A perturbation series with a proved remainder for a particle on the 3-sphere

(a) A particle on the unit 3-sphere has H = −∇² + V with V = gP and P = 2 cos θ + cos²θ (ħ²/2m = 1), where θ is the angle from a pole. E₀ is its lowest energy. Enclose E₀ for every g ≥ 0.
(b) As in (a), with P = 2 cos θ + 3 cos²θ.
(c) As in (a), with P = cos θ + 3 cos²θ.

Bounds are rounded outwards (lower ones down, upper ones up). Percentage gaps come from the rounded numbers as printed.

(a) The ground state has no node, so work among functions of θ alone. Here ∇²ψ = ψ″ + 2ψ′ cot θ, with weight sin²θ. Put c = cos θ ∈ [−1, 1].

For W = w(c) sin θ, E₀ lies between the extremes of the local energy of exp(−∫W), U = V + div W − W², where div W = 3cw − (1 − c²)dw/dc. Expand W = gW₁ + g²W₂, and make U constant order by order. At order k, div Wₖ must be a source's mean minus that source, where ⟨cⁿ⁺²⟩/⟨cⁿ⟩ = (n + 1)/(n + 4) and odd moments vanish.

Order 1. The source is P = c² + 2c, with mean 1/4. So div W₁ = −c² − 2c + 1/4 and W₁ = (−c/4 − 2/3) sin θ.

Order 2. The source is −W₁² = c⁴/16 + c³/3 + 55c²/144 − c/3 − 4/9, with mean 1/128 + 55/576 − 4/9 = −131/384. So div W₂ = −c⁴/16 − c³/3 − 55c²/144 + c/3 + 119/1152 and W₂ = (−c³/96 − c²/15 − 119c/1152 + 1/15) sin θ.

What remains is U = g/4 − 131g²/384 + g³A − g⁴W₂², with A = −2W₁W₂ = c⁶/192 + 17c⁵/360 + 1559c⁴/11520 + 247c³/4320 − 881c²/3840 − 451c/4320 + 4/45. Now
  10A + 1/2 = (c − 4/5)²[(c + 1)[(c + 1)[(5/96)(c + 13/3)² + 4769/17280] + 34171/43200] + 29939/243000] + (7561/60750)(c + 1/10)² ≥ 0
  17/16 − 10A = (c + 1/4)²[(1 − c)[(c + 1)[(5/96)(c + 257/60)² + 7723/34560] + 5897/13824] + 138083/221184] + (1/8)(c − 1/3)² + (4927c/442368 + 72029/3538944) ≥ 0
and as |cⁿ sin θ| ≤ √(nⁿ/(n + 1)ⁿ⁺¹), |W₂| ≤ (1/5760)(45√3/4 + 256√3/3 + 595/2 + 384) ≤ √(1/46). So
  g/4 − 131g²/384 − g³/20 − g⁴/46 ≤ E₀ ≤ g/4 − 131g²/384 + 17g³/160

At three couplings, the last bounds on E₀ and their gap as a share of the second-order term are
g | lower | upper | numerical (uncertified) | size of that term | gap
1/8 | 0.02581 | 0.02613 | 0.02602 | 0.00533 | 6.0%
1/2 | 0.0321 | 0.0530 | 0.0467 | 0.0853 | 25%
2 | −1.62 | −0.01 | −0.42 | 1.36 | 118%

(b) Order 1. The source is P = 3c² + 2c, with mean 3/4. So div W₁ = −3c² − 2c + 3/4 and W₁ = (−3c/4 − 2/3) sin θ.

Order 2. The source is −W₁² = 9c⁴/16 + c³ − 17c²/144 − c − 4/9, with mean 9/128 − 17/576 − 4/9 = −155/384. So div W₂ = −9c⁴/16 − c³ + 17c²/144 + c + 47/1152 and W₂ = (−3c³/32 − c²/5 − 47c/1152 + 1/5) sin θ.

What remains is U = 3g/4 − 155g²/384 + g³A − g⁴W₂², with A = −2W₁W₂ = 9c⁶/64 + 17c⁵/40 + 719c⁴/3840 − 2897c³/4320 − 761c²/1280 + 1061c/4320 + 4/15. Now
  10A + 3/8 = (c − 9/10)²[(c + 19/20)²[(45/32)(c + 263/180)² + 9913/11520] + (3863c/86400 + 165751/3072000)] + (836561/4800000 − 1355429c/8640000) ≥ 0
  3 − 10A = (c − 1/6)²[(c + 1)[(1 − c)[(c + 1)(45c/32 + 53/16) + 3/2] + 3397/3456] + 695/324] + (1345c/41472 + 42089/373248) ≥ 0
and as |cⁿ sin θ| ≤ √(nⁿ/(n + 1)ⁿ⁺¹), |W₂| ≤ (1/5760)(405√3/4 + 256√3 + 235/2 + 1152) ≤ √(1/9). So
  3g/4 − 155g²/384 − 3g³/80 − g⁴/9 ≤ E₀ ≤ 3g/4 − 155g²/384 + 3g³/10

At three couplings, the last bounds on E₀ and their gap as a share of the second-order term are
g | lower | upper | numerical (uncertified) | size of that term | gap
1/16 | 0.045287 | 0.045372 | 0.045335 | 0.00158 | 5.4%
1/4 | 0.1612 | 0.1670 | 0.1646 | 0.0252 | 23%
1 | 0.19 | 0.65 | 0.47 | 0.404 | 114%

(c) Order 1. The source is P = 3c² + c, with mean 3/4. So div W₁ = −3c² − c + 3/4 and W₁ = (−3c/4 − 1/3) sin θ.

Order 2. The source is −W₁² = 9c⁴/16 + c³/2 − 65c²/144 − c/2 − 1/9, with mean 9/128 − 65/576 − 1/9 = −59/384. So div W₂ = −9c⁴/16 − c³/2 + 65c²/144 + c/2 − 49/1152 and W₂ = (−3c³/32 − c²/10 + 49c/1152 + 1/10) sin θ.

What remains is U = 3g/4 − 59g²/384 + g³A − g⁴W₂², with A = −2W₁W₂ = 9c⁶/64 + 17c⁵/80 − 529c⁴/3840 − 3377c³/8640 − 89c²/1280 + 1541c/8640 + 1/15. Now
  10A + 1/6 = (c + 3/4)²[(45/32)(c² + c/180 − 7/8)² + (1 − c)(749/2160 − 3097c/11520) + 29807/1105920] + (1/32)(c − 1/2)² + (3809/393216 − 2999c/442368) ≥ 0
  17/16 − 10A = (c − 1/3)²[(c + 1)[(1 − c)[(45/32)(c + 49/45)² + 1421/5760] + 1465/1728] + 6187/10368] + (109c/5184 + 1057/46656) ≥ 0
and as |cⁿ sin θ| ≤ √(nⁿ/(n + 1)ⁿ⁺¹), |W₂| ≤ (1/5760)(405√3/4 + 128√3 + 245/2 + 576) ≤ √(1/27). So
  3g/4 − 59g²/384 − g³/60 − g⁴/27 ≤ E₀ ≤ 3g/4 − 59g²/384 + 17g³/160

At three couplings, the last bounds on E₀ and their gap as a share of the second-order term are
g | lower | upper | numerical (uncertified) | size of that term | gap
1/16 | 0.046270 | 0.046301 | 0.046285 | 0.000600 | 5.2%
1/4 | 0.17749 | 0.17956 | 0.17853 | 0.00960 | 22%
1 | 0.542 | 0.703 | 0.631 | 0.154 | 105%